Boundary terms in a cluster bound for the periodic Anderson model on the zigzag ladder at n = 13/8

Spin-½ electrons move on an infinite one-dimensional lattice. Each site i also has a second orbital, labelled i′. The bonds are of two types:
  α (first neighbours): j–(j+1)
  β (second neighbours): j–(j+2)
Each site has four bonds.

  H = −Σ_bonds t T_ij + Σ_sites [U₂ d_i′ + ε′ n_i′ − v T_ii′],

with T_ij = Σ_σ (c†_iσ c_jσ + h.c.), n_i = n_i↑ + n_i↓ and d_i = n_i↑ n_i↓. Here t = 1, U₂ = 2, ε′ = −0.5 and v = 0.75. There are n = 13/8 electrons per site, and e is the ground-state energy per site.

Take 3 consecutive sites, numbered 1 to 3. Which equalities between the means of equivalent operators raise its lower bound on e most, starting from equal weights?

Bounds are rounded outwards (lower ones down, upper ones up). Gaps and percentages come from the printed numbers.

Averaging a ground state over the lattice's symmetries keeps its energy and gives equivalent terms equal means. So if a cluster operator h has the same total coefficient, for each type of term, as one cell of H − μ Σ (n_i + n_i′), then e − 1.625μ = ⟨h⟩, which is at least the lowest level λ of h over all sectors of particle number and Sᶻ. Each bound has its own best μ, and a cluster's means refer to a mixture of the lowest states of h with the right density. The cluster has the bonds α 12 23, β 13. Equal weights give
  h = −0.25(T_11′ + T_22′ + T_33′) − 0.5(T_12 + T_23) − T_13 + (2/3)(d_1′ + d_2′ + d_3′) − (1/6)(n_1′ + n_2′ + n_3′) − μ[(1/3)(n_1 + n_1′ + n_2 + n_2′ + n_3 + n_3′)],
and e ≥ −3.4301 at μ ≈ −0.43. The largest sector has 400 states. Some of the means that should agree are (uncertified)
  n_1′ 0.891, n_2′ 0.862;
  T_11′ 0.502, T_22′ 0.818;
  n_1 0.812, n_2 0.608.

Upper bounds come from trial states. Uncorrelated sites, filled at random so as to minimize just the on-site terms, have energy about −1.4042. A Hartree–Fock state in a doubled cell (local spins up to 0.37 per orbital, hardly any net spin) gives e ≤ −2.4842. Matrix-product states of bond dimension 16, 40 and 100 give e ≤ −2.4220, −2.4747 and −2.5010. A gap is the distance from a lower bound to −2.5010, relative to the energy −1.4042 + 2.5010 = 1.0968 gained over the uncorrelated sites.

If operators F and G are equivalent in the lattice, a multiple of F − G may be added to h, and the best one forces ⟨F⟩ = ⟨G⟩. Below, operators are averaged over the permutations generated by (1 3). We write S_i for the spin at i and X_ij = Σ_σ (c†_iσ c_jσ + h.c.) n_i,−σ. For the five types of operator whose means disagree most, among simple ones on up to three orbitals, imposing just the most violated relation gives
  T_22′ − T_11′, with mean 0.316: e ≥ −3.4105;
  n_1 T_22′ − n_2 T_11′, with mean 0.297: e ≥ −3.4030;
  n_1′ T_22′ − n_2′ T_11′, with mean 0.273: e ≥ −3.4161;
  n_1 n_1′ − n_2 n_2′, with mean 0.267: e ≥ −3.4112;
  n_1 n_1′ n_2′ − n_1′ n_2 n_2′, with mean 0.225: e ≥ −3.3992.
Each step below makes such trials and keeps the best, reoptimizing all coefficients.
step | F | G | ⟨F⟩, ⟨G⟩ before | both after | lower bound | its rise as a share of the starting gap
1 | n_1 n_1′ n_2′ | n_1′ n_2 n_2′ | 0.575, 0.350 | 0.475 | −3.3992 | 3.3%
2 | T_22′ | T_11′ | 0.898, 0.578 | 0.601 | −3.3792 | 2.2%
3 | n_1′ T_12′ | n_2′ T_1′2 | −0.029, −0.215 | −0.104 | −3.3694 | 1.1%
4 | X_1′2 | X_2′1 | 0.089, 0.018 | 0.051 | −3.3632 | 0.7%
5 | X_2′1′ | X_1′2′ | −0.046, −0.156 | −0.088 | −3.3601 | 0.3%
6 | n_1 n_2′ | n_1′ n_2 | 0.671, 0.621 | 0.634 | −3.3569 | 0.3%
7 | n_1 n_1′ | n_2 n_2′ | 0.611, 0.587 | 0.599 | −3.3556 | 0.1%
8 | T_12′ | T_1′2 | −0.122, −0.153 | −0.116 | −3.3541 | 0.2%
9 | n_1 S_1′·S_2′ | n_2 S_1′·S_2′ | −0.142, −0.155 | −0.171 | −3.3535 | 0.1%
10 | n_2′ S_1′·S_2 | n_1′ S_1·S_2′ | 0.016, 0.006 | 0.006 | −3.3527 | 0.1%
11 | n_1′ S_2·S_2′ | n_2′ S_1·S_1′ | −0.020, −0.033 | −0.032 | −3.3522 | 0.1%
12 | n_1′ T_22′ | n_2′ T_11′ | 0.511, 0.501 | 0.505 | −3.3519 | 0.03%

Steps 1, 3, 4, 5, 6, 7, 8, 9, 10, 11 and 12 bring in operators that h did not contain. Rounded to three decimals, the final certificate, at μ = −0.327, adds to h
  −0.095(n_1 n_1′ n_2′ − n_1′ n_2 n_2′) + 0.182(T_22′ − T_11′) + 0.024(n_1′ T_12′ − n_2′ T_1′2) + 0.347(X_1′2 − X_2′1) + 0.077(X_2′1′ − X_1′2′) + 0.258(n_1 n_2′ − n_1′ n_2) + 0.133(n_1 n_1′ − n_2 n_2′) + 0.107(T_12′ − T_1′2) + 0.027(n_1 S_1′·S_2′ − n_2 S_1′·S_2′) + 0.149(n_2′ S_1′·S_2 − n_1′ S_1·S_2′) + 0.075(n_1′ S_2·S_2′ − n_2′ S_1·S_1′) + 0.047(n_1′ T_22′ − n_2′ T_11′).
With 0, 1, 2, … electrons the lowest levels are about 0.00, −1.35, −2.69, −2.821, −2.821, −2.821, −2.820, −2.65, −2.15, −1.43, −0.61, 0.84, 2.31. The proved minimum gives e ≥ −2.8209 − 0.327 × 1.625 ≥ −3.3523. A separate certificate, not shown, has less rounded coefficients, and its own minimum over all particle numbers gives −3.3519.

Optimizing the weights of H's terms imposes 4 relations and gives −3.3799. Whole families (on any orbitals, primed or not), with P_ij = c†_i↑ c†_i↓ c_j↓ c_j↑ + h.c., Y_ij = Σ_σ (c†_iσ c_jσ + h.c.)(n_i,−σ − n_j,−σ)², S_ij = ½ c†_i σ c_j + h.c. (σ being the Pauli matrices) and R_kij = c†_k↑ c†_k↓ (c_i↓ c_j↑ + c_j↓ c_i↑) + h.c., add to that:
family | more relations | lower bound | share of that gap closed
+ n_k T_ij | 6 | −3.3659 | 1.6%
+ n_i n_j | 2 | −3.3661 | 1.6%
+ n_k n_i n_j | 2 | −3.3667 | 1.5%
+ n_k S_i·S_j | 6 | −3.3677 | 1.4%
+ S_k·S_ij | 6 | −3.3678 | 1.4%
+ X_ij | 6 | −3.3683 | 1.3%
+ T_ij | 1 | −3.3695 | 1.2%
+ R_kij | 6 | −3.3714 | 1.0%
+ S_i·S_j | 2 | −3.3716 | 0.9%
+ d_k S_i·S_j | 6 | −3.3722 | 0.9%
+ d_k T_ij | 6 | −3.3753 | 0.5%
+ n_i d_j | 6 | −3.3759 | 0.5%
+ P_ij | 2 | −3.3760 | 0.4%
+ Y_ij | 2 | −3.3767 | 0.4%
+ d_i d_j | 2 | −3.3793 | 0.1%
+ the families on up to two orbitals together | 24 | −3.3519 | 3.2%
+ the families on up to three orbitals together | 62 | −3.3504 | 3.4%
The first eight families' largest mismatches at the optimized weights are n_1′ T_12′ −0.039 against n_2′ T_1′2 −0.227; n_1 n_2′ 0.651 against n_1′ n_2 0.618; n_1 n_2 n_2′ 0.301 against n_1 n_1′ n_2 0.254; n_2 S_1·S_1′ −0.033 against n_1 S_2·S_2′ −0.077; S_2′·S_1′2 0.232 against S_1′·S_12′ 0.109; X_1′2 0.063 against X_2′1 0.019; T_12′ −0.114 against T_1′2 −0.303; R_122′ −0.031 against R_211′ −0.086.
The family d_i, with one relation, gains next to nothing alone and has no row. The last row took 3 s from a warm start, and the twelve chosen relations reach 98% of its gain over their starting point.

The gap 0.8494 of the best bound splits among the terms of H by the difference of their uncertified means:
term | coefficient per site | mean in the bound | in the best trial state | part of the gap
d_i′ | 2 | 0.012 | 0.032 | 0.040
n_i′ | −0.5 | 0.901 | 0.817 | 0.042
T_ii′ | −0.75 | 0.560 | 0.965 | −0.304
T_ij on α bonds | −1 | 1.210 | 0.766 | 0.444
T_ij on β bonds | −1 | 1.294 | 0.667 | 0.627

Result: −3.3504 ≤ e ≤ −2.5010, a gap of 77%. The lower bound comes from adding the families on up to three orbitals together, by a separate certificate that is not shown. The best mean-field energy found, −2.4842, is too high by 0.0168 to 0.8662.